Checking a proposed bound for a multi-spin Ising model in a transverse field on an open chain of four sites

Each site has a spin ½ with Pauli matrices X, Y, Z, and a string is a product of these. A bound on the lowest eigenvalue E₀ is claimed by adding the numbered lines. Is the proof sound, and is the claim true?
  (a) H = −Z₁Z₂Z₃ − Z₂Z₃Z₄ − X₁ − X₂ − X₃ − X₄
    (1) −X₂ ≥ −1
    (2) −X₁ − X₃ − Z₁Z₂Z₃ ≥ −√3, as these anticommute
    (3) −X₄ − Z₂Z₃Z₄ ≥ −√2, as these anticommute
    Claim: E₀ ≥ −1 − √2 − √3
  (b) H = 4Z₁Z₂Z₃ + 4Z₂Z₃Z₄ − 2X₁ − 3X₂ − 3X₃ − 2X₄
    (1) −2X₁ ≥ −2
    (2) −3X₂ + 4Z₁Z₂Z₃ ≥ −4, as when one string is ±1 the rest have mean 0
    (3) −3X₃ + 4Z₂Z₃Z₄ ≥ −5, as these anticommute
    (4) −2X₄ ≥ −2
    Claim: E₀ ≥ −13
  (c) H = −Z₁Z₂Z₃ − Z₂Z₃Z₄ − 2X₁ − 2X₂ − 2X₃ − 2X₄
    (1) −2X₁ ≥ −2
    (2) −2X₂ ≥ −2
    (3) −Z₁Z₂Z₃ ≥ −1
    (4) −2X₄ − Z₂Z₃Z₄ ≥ −√5, as these anticommute
    Claim: E₀ ≥ −5 − √5

Proved bounds are rounded outwards (lower ones down, upper ones up). Percentages come from the rounded numbers as printed.

(a) Line by line:
(1) (−X₂)² = 1, so the minimum is −1.
(2) X₁ and X₃ commute, and leave the cross term 2(−X₁)(−X₃) = 2X₁X₃. The square is 3 + 2X₁X₃, so the minimum is −√5, not −√3.
(3) (−X₄ − Z₂Z₃Z₄)² = 2, so the minimum is −√2.
The left sides add up to H. With line (2) corrected, the argument proves only E₀ ≥ −1 − √5 − √2 = −1 − √2 − √5 ≥ −4.6503, against the claimed −1 − √2 − √3 ≈ −4.1463.

For an upper bound, start from the state with X₁ = X₂ = X₃ = X₄ = 1. With c = cos θ and s = sin θ, U = exp(iθG/2) has U†PU = cP + i·sPG if P anticommutes with G. Apply U in turn for
  G = Z₂Z₃Y₄, c₁ = 24/25, s₁ = 7/25
  G = Y₁Z₂Z₃, c₂ = 24/25, s₂ = 7/25
Only products of the fixed strings have nonzero means in the starting state, so ⟨Z₁Z₂Z₃⟩ = s₂ = 7/25, ⟨Z₂Z₃Z₄⟩ = s₁ = 7/25, ⟨X₁⟩ = c₂ = 24/25, ⟨X₂⟩ = ⟨X₃⟩ = c₁c₂ = 576/625, ⟨X₄⟩ = c₁ = 24/25. This gives ⟨H⟩ = −7/25 − 7/25 − 24/25 − 576/625 − 576/625 − 24/25 = −4.3232. That is below the claimed bound, so the claim is false.

Hence −4.6503 ≤ E₀ ≤ −4.3232, a gap of 7.6% of the trial energy's depth below the spectrum's mean (at 0). Numerically (uncertified) E₀ ≈ −4.3402, so the lower bound has 95% of the slack.

(b) Line by line:
(1) (−2X₁)² = 4, so the minimum is −2.
(2) (−3X₂ + 4Z₁Z₂Z₃)² = 25, so the minimum is −5, not −4. It is reached where no one string is ±1.
(3) (−3X₃ + 4Z₂Z₃Z₄)² = 25, so the minimum is −5.
(4) (−2X₄)² = 4, so the minimum is −2.
The left sides add up to H. With line (2) corrected, the argument proves only E₀ ≥ −2 − 5 − 5 − 2 = −14, against the claimed −13.

For an upper bound, start from the state with X₁ = X₂ = X₃ = X₄ = 1. Apply U in turn for
  G = Z₂Z₃Y₄, c₁ = 15/17, s₁ = −8/17
  G = Y₁Z₂Z₃, c₂ = 15/17, s₂ = −8/17
Then ⟨Z₁Z₂Z₃⟩ = s₂ = −8/17, ⟨Z₂Z₃Z₄⟩ = s₁ = −8/17, ⟨X₁⟩ = c₂ = 15/17, ⟨X₂⟩ = ⟨X₃⟩ = c₁c₂ = 225/289, ⟨X₄⟩ = c₁ = 15/17. This gives ⟨H⟩ = 4·(−8/17) + 4·(−8/17) − 2·(15/17) − 3·(225/289) − 3·(225/289) − 2·(15/17) = −3458/289 ≤ −11.9653. That does not contradict the claim.

On any set of mutually anticommuting strings P, Σ⟨P⟩² ≤ 1, because the operator Σ⟨P⟩P has the mean Σ⟨P⟩² and squares to that same number. These inequalities can be added with weights. The weighted sets
  2 × {Z₁Z₂Z₃, X₁}
  3 × {Z₁Z₂Z₃, X₂}
  3 × {Z₂Z₃Z₄, X₃}
  2 × {Z₂Z₃Z₄, X₄}
add up to 5⟨Z₁Z₂Z₃⟩² + 5⟨Z₂Z₃Z₄⟩² + 2⟨X₁⟩² + 3⟨X₂⟩² + 3⟨X₃⟩² + 2⟨X₄⟩² ≤ 10. By Cauchy–Schwarz, with each squared coupling divided by its coefficient in that sum,
  ⟨H⟩² ≤ 10·(16/5 + 16/5 + 4/2 + 9/3 + 9/3 + 4/2) = 164,
so E₀ ≥ −2√41 ≥ −12.8063. The claim is true, though its proof was not sound.

Hence −12.8063 ≤ E₀ ≤ −11.9653, a gap of 7.0% of the trial energy's depth below the spectrum's mean (at 0). Numerically E₀ ≈ −12.1363, so the lower bound has 80% of the slack.

(c) Line by line:
(1) (−2X₁)² = 4, so the minimum is −2.
(2) (−2X₂)² = 4, so the minimum is −2.
(3) (−Z₁Z₂Z₃)² = 1, so the minimum is −1.
(4) (−2X₄ − Z₂Z₃Z₄)² = 5, so the minimum is −√5.
The left sides add up to H − (−2X₃), not to H. With the missing term bounded by its size, the argument proves only E₀ ≥ −2 − 2 − 1 − √5 − 2 = −7 − √5 ≥ −9.2361, against the claimed −5 − √5 ≈ −7.2361.

For an upper bound, start from the state with X₁ = X₂ = X₃ = X₄ = 1. Apply U in turn for
  G = Z₂Z₃Y₄, c₁ = 40/41, s₁ = 9/41
  G = Y₁Z₂Z₃, c₂ = 40/41, s₂ = 9/41
Then ⟨Z₁Z₂Z₃⟩ = s₂ = 9/41, ⟨Z₂Z₃Z₄⟩ = s₁ = 9/41, ⟨X₁⟩ = c₂ = 40/41, ⟨X₂⟩ = ⟨X₃⟩ = c₁c₂ = 1600/1681, ⟨X₄⟩ = c₁ = 40/41. This gives ⟨H⟩ = −9/41 − 9/41 − 2·(40/41) − 2·(1600/1681) − 2·(1600/1681) − 2·(40/41) ≤ −8.1487. That is below the claimed bound, so the claim is false.

Hence −9.2361 ≤ E₀ ≤ −8.1487, a gap of 13% of the trial energy's depth below the spectrum's mean (at 0). Numerically E₀ ≈ −8.1677, so the lower bound has 98% of the slack.